A sum of squares for two coupled anharmonic coordinates

(a) A particle in two dimensions has H = −∇² + V with V = x⁴/4 + x²y²/4 + 2y⁴ (ħ²/2m = 1). E₀ is its lowest energy. Enclose E₀ between a sum of squares and a Gaussian.
(b) As in (a), with V = x⁴/4 + x²y² + 2y⁴.
(c) As in (a), with V = x⁴/4 + 4x²y² + 2y⁴.

Bounds are rounded outwards (lower ones down, upper ones up). Gaps and percentages come from the rounded numbers as printed.

(a) For any real vector field W, H = ΣAᵢ†Aᵢ + U with Aᵢ = ∂ᵢ + Wᵢ and U = V + div W − |W|². So E₀ ≥ min U.

W = (2x/3, 2y/3) has div W = 4/3 and |W|² = 4x²/9 + 4y²/9, so
  U = x⁴/4 + x²y²/4 + 2y⁴ − 4x²/9 − 4y²/9 + 4/3
    = (1/4)(x² + y²/2 − 8/9)² + (31/16)(y² − 16/279)² + 2836/2511
and E₀ ≥ 2836/2511 > 1.129.

W = (2x/3, 4y/3) has div W = 2 and |W|² = 4x²/9 + 16y²/9, so
  U = x⁴/4 + x²y²/4 + 2y⁴ − 4x²/9 − 16y²/9 + 2
    = (1/4)(x² + y²/2 − 8/9)² + (31/16)(y² − 112/279)² + 3742/2511
and E₀ ≥ 3742/2511 > 1.490.

Upper bound. Let ψ² be Gaussian with variances (α, β) and mean 0, so that its kinetic energy is 1/(4α) + 1/(4β). Here ⟨V⟩ = 3α²/4 + αβ/4 + 6β². With α = 1/2 and β = 1/4, E₀ ≤ (1/2 + 1) + (3/16 + 1/32 + 3/8) = 67/32 < 2.094.

So 1.490 ≤ E₀ ≤ 2.094, a gap of 30% of the zero-point energy. Numerically (uncertified) E₀ ≈ 2.0439. On the same scale the lower bounds 1.129 and 1.490 miss it by 45% and 27%, and the upper by 2.5%.

(b) W = (2x/3, 2y/3) has div W = 4/3 and |W|² = 4x²/9 + 4y²/9, so
  U = x⁴/4 + x²y² + 2y⁴ − 4x²/9 − 4y²/9 + 4/3
    = (1/4)(x² + 2y² − 8/9)² + (y² + 2/9)² + 88/81
and E₀ ≥ 88/81 > 1.08.

W = (3x/4, 5y/4) has div W = 2 and |W|² = 9x²/16 + 25y²/16, so
  U = x⁴/4 + x²y² + 2y⁴ − 9x²/16 − 25y²/16 + 2
    = (1/4)(x² + 3y²/2 − 9/8)² + (23/16)(y² − 1/4)² + x²y²/4 + 51/32
and E₀ ≥ 51/32 > 1.59.

Upper bound. Here ⟨V⟩ = 3α²/4 + αβ + 6β². With α = 1/2 and β = 1/4, E₀ ≤ (1/2 + 1) + (3/16 + 1/8 + 3/8) = 35/16 < 2.19.

So 1.59 ≤ E₀ ≤ 2.19, a gap of 28% of the zero-point energy. Numerically (uncertified) E₀ ≈ 2.150. On the same scale the lower bounds 1.08 and 1.59 miss it by 50% and 26%, and the upper by 1.9%.

(c) W = (2x/3, 2y/3) has div W = 4/3 and |W|² = 4x²/9 + 4y²/9, so
  U = x⁴/4 + 4x²y² + 2y⁴ − 4x²/9 − 4y²/9 + 4/3
    = (1/4)(x² − 8/9)² + 2(y² − 1/9)² + 4x²y² + 10/9
and E₀ ≥ 10/9 > 1.11.

W = (4x/5, 7y/5) has div W = 11/5 and |W|² = 16x²/25 + 49y²/25, so
  U = x⁴/4 + 4x²y² + 2y⁴ − 16x²/25 − 49y²/25 + 11/5
    = (1/4)(x² + 2y² − 32/25)² + (y² − 17/50)² + 3x²y² + 4187/2500
and E₀ ≥ 4187/2500 > 1.67.

Upper bound. Here ⟨V⟩ = 3α²/4 + 4αβ + 6β². With α = 2/5 and β = 1/5, E₀ ≤ (5/8 + 5/4) + (3/25 + 8/25 + 6/25) = 511/200 < 2.56.

So 1.67 ≤ E₀ ≤ 2.56, a gap of 36% of the zero-point energy. Numerically (uncertified) E₀ ≈ 2.469. On the same scale the lower bounds 1.11 and 1.67 miss it by 55% and 32%, and the upper by 3.7%.